The lowest level of charges 5 and 2 in a plane at R = 0.07, by local energies

In atomic units and in the 2D continuum, one electron has h = −∇²/2 − 5/r₁ − 2/r₂, with the two centres fixed 0.07 apart. Bound its lowest energy E.

Final and intermediate bounds are rounded outwards (lower ones down, upper ones up), with their coefficients and those of P rounded in the safe direction. Gaps come from the printed bounds.

1. The united atom. Giving the centres 5/7 and 2/7 of the kinetic energy makes h an average of two atoms of charge 7, whose lowest level here has n = 1/2: E ≥ −7²/(1/2) = −98.

2. Separation. Put ξ = (r₁ + r₂)/0.07, η = (r₂ − r₁)/0.07, x = (1 − η)/2 and ψ = (ξ + c)^σ·e^(βη − pξ)P(x), with σ = 0.49/(2p) − 1/2. Then hψ/ψ + 2p²/0.07² = (GP/P − f)/(2r₁r₂), where y = 1/(ξ + c),
f = σ[2pc + σ − 2(p(c² − 1) + c(σ − 1/2))y + (σ − 1)(c² − 1)y²] and GP = x(1 − x)(4(p² − β²)P + 4βP′ − P″) + (1 − 2x)((β − 0.21)P − (1/2)P′).
By Barta's inequality, P > 0 and GP ≥ P·max f prove that h is at least −2p²/R², with R the distance between the centres. P comes from the power series, and a polynomial is nonnegative on [0, 1] if its coefficients' running sums are.
At p = 0.445, σ = 0.49/0.89 − 1/2 ≈ 0.050562, and c = 1.3 gives f ≤ 0.0611 + 0.0281y − 0.0331y² ≤ 0.0671 for 0 < y ≤ 1/2.3.
With β = 0.175, P = 1 − 0.205x + 0.137x² has GP − 0.0671P = 0.0004 + 0.0010305x + 0.0480943x² + 0.0467932x³ − 0.0917352x⁴, with running sums 0.0004, 0.0014305, 0.0495248, 0.096318, 0.0045828.
So E ≥ −2·0.445²/0.07² = −7921/98 ≥ −80.827.
At p = 0.4413, σ = 0.49/0.8826 − 1/2 ≈ 0.055178, and c = 1.3 gives f ≤ 0.06636 + 0.03022y − 0.03597y² ≤ 0.07271 for 0 < y ≤ 1/2.3.
With β = 0.125, P = 1 − 0.3155x + 0.1543x² − 0.0122x³ + 0.0059x⁴ has GP − 0.07271P = 0.00004 + 0.000090265x + 0.00024727622x² − 0.000241337352x³ + 0.00220113146x⁴ + 0.002171337956x⁵ − 0.004227248284x⁶, with running sums 0.00004, 0.000130265, 0.00037754122, 0.000136203868, 0.002337335328, 0.004508673284, 0.000281425.
So E ≥ −2·0.4413²/0.07² ≥ −79.489.

3. The reverse inequality. If GP ≤ fP everywhere, ψ is a trial state with energy at most −2p²/0.07². With c = 1.3, p = 0.4374 gives f ≥ 0.071995 + 0.032472y − 0.038994y² ≥ 0.07199.
With β = 0.125, P = 1 − 0.31398x + 0.15037x² − 0.01221x³ + 0.00538x⁴ − 0.00009x⁵ has GP − 0.07199P = −0.0000132398x − 0.0000005333592x² − 0.000081662276x³ + 0.0000025277968x⁴ + 0.0000555420536x⁵ − 0.0036344794688x⁶ + 0.0000632497536x⁷, with running sums 0, −0.0000132398, −0.0000137731592, −0.0000954354352, −0.0000929076384, −0.0000373655848, −0.0036718450536, −0.0036085953.
So E ≤ −2·0.4374²/0.07² ≤ −78.089.

Result: −79.489 ≤ E ≤ −78.089. Relative to the trial state's total binding, 78.089, the gaps are 25.5% (united atom), 3.5% (P of degree 2) and 1.8% (P of degree 4). Numerical separation gives −79.396 (uncertified), 0.093 above the lower bound and 1.307 below the upper. At p = 0.4413, the best functions of ξ and η would have max f ≈ 0.072469 and min GP/P ≈ 0.072970 (uncertified), where the proof has 0.07271 for both.
With the centres' own energy 10/0.07, the total lies between 63.368 and 64.769, at least 113.368 above the separated limit −50.

Second case. One electron has h = −∇²/2 − 5/r₁ − 2/r₂, with the two centres fixed 0.14 apart.

1. The united atom. As in the last case.

2. Separation. Put ξ = (r₁ + r₂)/0.14, η = (r₂ − r₁)/0.14, x = (1 − η)/2 and ψ = (ξ + c)^σ·e^(βη − pξ)P(x), with σ = 0.98/(2p) − 1/2. Then hψ/ψ + 2p²/0.14² = (GP/P − f)/(2r₁r₂), where y = 1/(ξ + c),
f = σ[2pc + σ − 2(p(c² − 1) + c(σ − 1/2))y + (σ − 1)(c² − 1)y²] and GP = x(1 − x)(4(p² − β²)P + 4βP′ − P″) + (1 − 2x)((β − 0.42)P − (1/2)P′).
At p = 0.84, σ = 0.98/1.68 − 1/2 ≈ 0.083333, and c = 1 gives f ≤ 0.147 + 0.070y ≤ 0.182 for 0 < y ≤ 1/2.
With β = 0.4, P = 1 − 0.41x + 0.41x² has GP − 0.182P = 0.003 + 0.00922x + 0.431596x² + 0.493968x³ − 0.894784x⁴, with running sums 0.003, 0.01222, 0.443816, 0.937784, 0.043.
So E ≥ −2·0.84²/0.14² = −72.
At p = 0.8136, σ = 0.98/1.6272 − 1/2 ≈ 0.10226, and c = 1.18 gives f ≤ 0.20681 + 0.03070y − 0.03602y² ≤ 0.21336 for 0 < y ≤ 1/2.18.
With β = 0.3, P = 1 − 0.6668x + 0.4277x² − 0.0772x³ + 0.0452x⁴ has GP − 0.21336P = 0.00004 + 0.000004288x + 0.000558490688x² + 0.00035842688x³ + 0.029384086784x⁴ + 0.073912252416x⁵ − 0.103407648768x⁶, with running sums 0.00004, 0.000044288, 0.000602778688, 0.000961205568, 0.030345292352, 0.104257544768, 0.000849896.
So E ≥ −2·0.8136²/0.14² ≥ −67.546.
At p = 0.8128, σ = 0.98/1.6256 − 1/2 ≈ 0.10285, and c = 1.18 gives f ≤ 0.20788 + 0.03080y − 0.03620y² ≤ 0.21444 for 0 < y ≤ 1/2.18.
With β = 0.3, P = 1 − 0.6689x + 0.4249x² − 0.0787x³ + 0.0438x⁴ + 0.0005x⁵ + 0.0029x⁶ has GP − 0.21444P = 0.00001 + 0.000002276x + 0.000260425696x² + 0.000397356768x³ + 0.000068576704x⁴ − 0.0004797384x⁵ + 0.022594610912x⁶ − 0.014705819136x⁷ − 0.006619468544x⁸, with running sums 0.00001, 0.000012276, 0.000272701696, 0.000670058464, 0.000738635168, 0.000258896768, 0.02285350768, 0.008147688544, 0.00152822.
So E ≥ −2·0.8128²/0.14² ≥ −67.413.

3. The reverse inequality. If GP ≤ fP everywhere, ψ is a trial state with energy at most −2p²/0.14². With c = 1.18, p = 0.8089 gives f ≥ 0.213083 + 0.031260y − 0.037112y² ≥ 0.21308.
With β = 0.2, P = 1 − 0.86616x + 0.57111x² − 0.17639x³ + 0.06677x⁴ − 0.01057x⁵ + 0.00337x⁶ − 0.00036x⁷ has GP − 0.21308P = −0.0000245872x − 0.0000494665344x² + 0.0000476650268x³ − 0.0001977895x⁴ + 0.0000638920144x⁵ − 0.0000000704056x⁶ + 0.0000611479496x⁷ − 0.0073080426132x⁸ + 0.0008846196624x⁹, with running sums 0, −0.0000245872, −0.0000740537344, −0.0000263887076, −0.0002241782076, −0.0001602861932, −0.0001603565988, −0.0000992086492, −0.0074072512624, −0.0065226316.
So E ≤ −2·0.8089²/0.14² ≤ −66.767.

Result: −67.413 ≤ E ≤ −66.767. Relative to the trial state's total binding, 66.767, the gaps are 46.8% (united atom), 7.8% (P of degree 2), 1.2% (P of degree 4) and 0.97% (P of degree 6). Numerical separation gives −67.361 (uncertified). At p = 0.8128, the best functions of ξ and η would have max f ≈ 0.214321 and min GP/P ≈ 0.214950 (uncertified), where the proof has 0.21444 for both.
With the centres' own energy 10/0.14, the total lies between 4.015 and 4.662, at least 54.015 above the separated limit −50.